Casimir bounds for Ni₆Fe₆ as a 12-site fragment of the face-centred cubic lattice

Sites 1, 2, 6, 7, 9, 10 are Ni²⁺ (s = 1); sites 3, 4, 5, 8, 11, 12 are Fe³⁺ (s = 5/2). H = Σ J Sᵢ·Sⱼ over 21 bonds (model values, cm⁻¹):
J = 50 on 3–4, 3–5, 3–8, 8–11, 8–12
J = 30 on 1–3, 1–4, 2–3, 2–5, 3–9, 3–10, 4–9, 5–10, 6–8, 6–11, 7–8, 7–12, 8–9, 8–10, 9–11, 10–12
Bound E₀, the lowest of its 3.4×10⁷ energies, by splitting H into solvable pieces.

Bounds are rounded outwards (lower ones down, upper ones up). Gaps, the slack and its shares come from the printed numbers.

If H is a sum of pieces, E₀ is at least the sum of their lowest eigenvalues. S(A) sums the spins on the sites A, so S(A)² = Σ s(s+1) + 2Σ Sᵢ·Sⱼ. Two such spins of sizes a and b, coupled to c (written a ⊗ b → c), have S(A)·S(B) = [c(c+1) − a(a+1) − b(b+1)]/2. Images are under the 4 symmetries generated by (1 2)(4 5)(6 7)(9 10)(11 12) and (1 6)(2 7)(3 8)(4 11)(5 12).

Minimizing each bond, E₀ ≥ −16×30×1×(5/2 + 1) − 5×50×(5/2)×(5/2 + 1) = −3867.5. That would need S₃·S(1,2,4,5,8,9,10) = −4×3.5 − 3×8.75 = −40.25, below its minimum −31.25.

A star is a site with some of its neighbours. A linear program shares the couplings among stars:
  25 S₃·S(1,2,4,5,8,9,10) ≥ −25×(5/2)×(23/2 + 1) = −781.25; likewise S₈·S(3,6,7,9,10,11,12)
  5 S₉·S(3,4,8,11) ≥ −5×1×(10 + 1) = −55; likewise S₁₀·S(3,5,8,12)
  25 S₄·S(1,3,9) ≥ −25×(5/2)×(9/2 + 1) = −343.75; likewise S₅·S(2,3,10), S₁₁·S(6,8,9) and S₁₂·S(7,8,10)
  5 S₁·S(3,4) ≥ −5×1×(5 + 1) = −30; likewise S₂·S(3,5), S₆·S(8,11) and S₇·S(8,12)
Pairs in several pieces get their full J: 25 + 5 = 30 on 1–3, 1–4, 3–9, 4–9; 2×25 = 50 on 3–4, 3–8 (and pairs equivalent by symmetry). So E₀ ≥ −2×781.25 − 2×55 − 4×343.75 − 4×30 = −3167.5. No weights do better: ⟨Sᵢ·Sⱼ⟩ = −2.625 on 1–3, 2–3, 6–8, 7–8; −3.375 on 1–4, 2–5, 6–11, 7–12; −7.375 on 3–4, 3–5, 8–11, 8–12; −6.25 on 3–8; −2.5 on 3–9, 3–10, 8–9, 8–10; −3 on 4–9, 5–10, 9–11, 10–12 obeys all such inequalities at this energy. But it makes S(1,3,4)² = 19.5 + 2×(−2.625 − 3.375 − 7.375) = −7.25, below its minimum 0.

Adding triangles:
  15 S(1,3,4)² ≥ 0; likewise S(2,3,5)², S(6,8,11)² and S(7,8,12)²
  10 S(3,4,9)² ≥ 0; likewise S(3,5,10)², S(8,9,11)² and S(8,10,12)²
  5 S(3,8,9)² ≥ 0; likewise S(3,8,10)²
  10 S₉·S(4,11) ≥ −10×1×(5 + 1) = −60; likewise S₁₀·S(5,12)
  30 S₃·S₈ ≥ −30×(5/2)×(5/2 + 1) = −262.5
Pairs in several pieces get their full J: 30 + 20 = 50 on 3–4; 30 + 2×10 = 50 on 3–8; 20 + 10 = 30 on 3–9, 4–9 (and pairs equivalent by symmetry). Subtract the squares' s(s+1) terms, 110×2 + 220×8.75 = 2145. So E₀ ≥ −2×60 − 262.5 − 2145 = −2527.5. Bicliques such as S(1,9)·S(3,4) gain nothing.

S(A)², S(B)² and S(A)·S(B) commute, so mixed pieces are solvable too, bonded or not:
  10 S₃·S(1,4,5,8,10) ≥ −10×(5/2)×(19/2 + 1) = −262.5; likewise S₃·S(2,4,5,8,9), S₈·S(3,6,10,11,12) and S₈·S(3,7,9,11,12)
  30 S₄·S(1,3,9) + 10 S(1,3,9)² is least at 5/2 ⊗ 7/2 → 1: 30×(−11.25) + 10×15.75 = −180 [4 images]
  −20 S₁·S₉ ≥ −20×1×1 = −20; likewise S₂·S₁₀, S₆·S₉ and S₇·S₁₀
  10 S₃·S₈ ≥ −10×(5/2)×(5/2 + 1) = −87.5
Pairs in several pieces get their full J: 20 + 10 = 30 on 1–3, 3–9; 20 − 20 = 0 on 1–9; 30 + 2×10 = 50 on 3–4; 5×10 = 50 on 3–8 (and pairs equivalent by symmetry). Subtract the squares' s(s+1) terms, 40×8.75 + 80×2 = 510. So E₀ ≥ −4×262.5 − 4×180 − 4×20 − 87.5 − 510 = −2447.5.

Any state's mean energy bounds E₀ from above. A collinear state with 4, 5, 8 down frustrates 1–3, 2–3, 3–9, 3–10, 6–11, 7–12, 9–11, 10–12 and gives −5×312.5 − 8×75 + 8×75 = −1562.5. In a coupled state Sᵢ acts as gᵢS(A) (projection theorem), with g = 1 at first. Joining A to B adds the energy K times the product S(A)·S(B), where K = Σ J gᵢgⱼ over the bonds between them:
  Align S(1,2,6,7,9,10) to 6: g = 1/6.
  Align S(3,11,12) to 15/2: g = 1/3.
  Align S(4,5,8) to 15/2: g = 1/3.
  S(3,11,12) with S(4,5,8), 15/2 ⊗ 15/2 → 3: product (12 − 63.75 − 63.75)/2 = −57.75, K = 5×50×(1/3)×(1/3) = 250/9, energy −9625/6; g scales by 1/2 and 1/2.
  S(1,2,6,7,9,10) with S(3,4,5,8,11,12), 6 ⊗ 3 → 3: product (12 − 42 − 12)/2 = −21, K = 16×30×(1/6)×(1/6) = 40/3, energy −280.
So E₀ ≤ −9625/6 − 280 = −11305/6, with S = 3.

method | certified E₀ | relative gap to −1992.2
21 bonds | ≥ −3867.5 | 94%
+ 282 stars | ≥ −3167.5 | 59%
+ 10 triangles | ≥ −2527.5 | 27%
+ 9 bicliques | ≥ −2527.5 | 27%
13 pieces as above | ≥ −2447.5 | 23%
best mixed pieces found on pairs, ≤ 6 connected sites, stars or bicliques (0.9 s) | ≥ −2145.3 | 7.7%
SDP, ⟨O†O⟩ ≥ 0 for O linear in the spins (21 moments, <0.1 s) | ≥ −2465.9 | 24%
SDP, O quadratic (612 moments, 2 s) | ≥ −2015.4 | 1.2%
collinear | ≤ −1562.5 | 22%
coupled | ≤ −1884.1 | 5.4%
matrix-product state (80 multiplets kept, S = 0, 9 s) | ≤ −1992.2 | 0

Uncertified ⟨Sᵢ·Sⱼ⟩, averaged over images, in the matrix-product state (coupled state in brackets): −0.02 (−0.58) on 1–3, −1.79 (−0.58) on 1–4, −6.25 (−6.42) on 3–4, −6.55 (−6.42) on 3–8, 0.02 (−0.58) on 3–9, −1.66 (−0.58) on 4–9. The last split's slack, −1992.2 + 2447.5 = 455.3, divides among its pieces by how far their means in that state (from unrounded correlations) exceed their minima:
piece | mean | minimum | share with images
10 S₃·S(1,4,5,8,10) | −190.6 | −262.5 | 63%
30 S₄·S(1,3,9) + 10 S(1,3,9)² | −144.7 | −180 | 31%
10 S₃·S₈ | −65 | −87.5 | 5%
−20 S₁·S₉ | −18.9 | −20 | 1%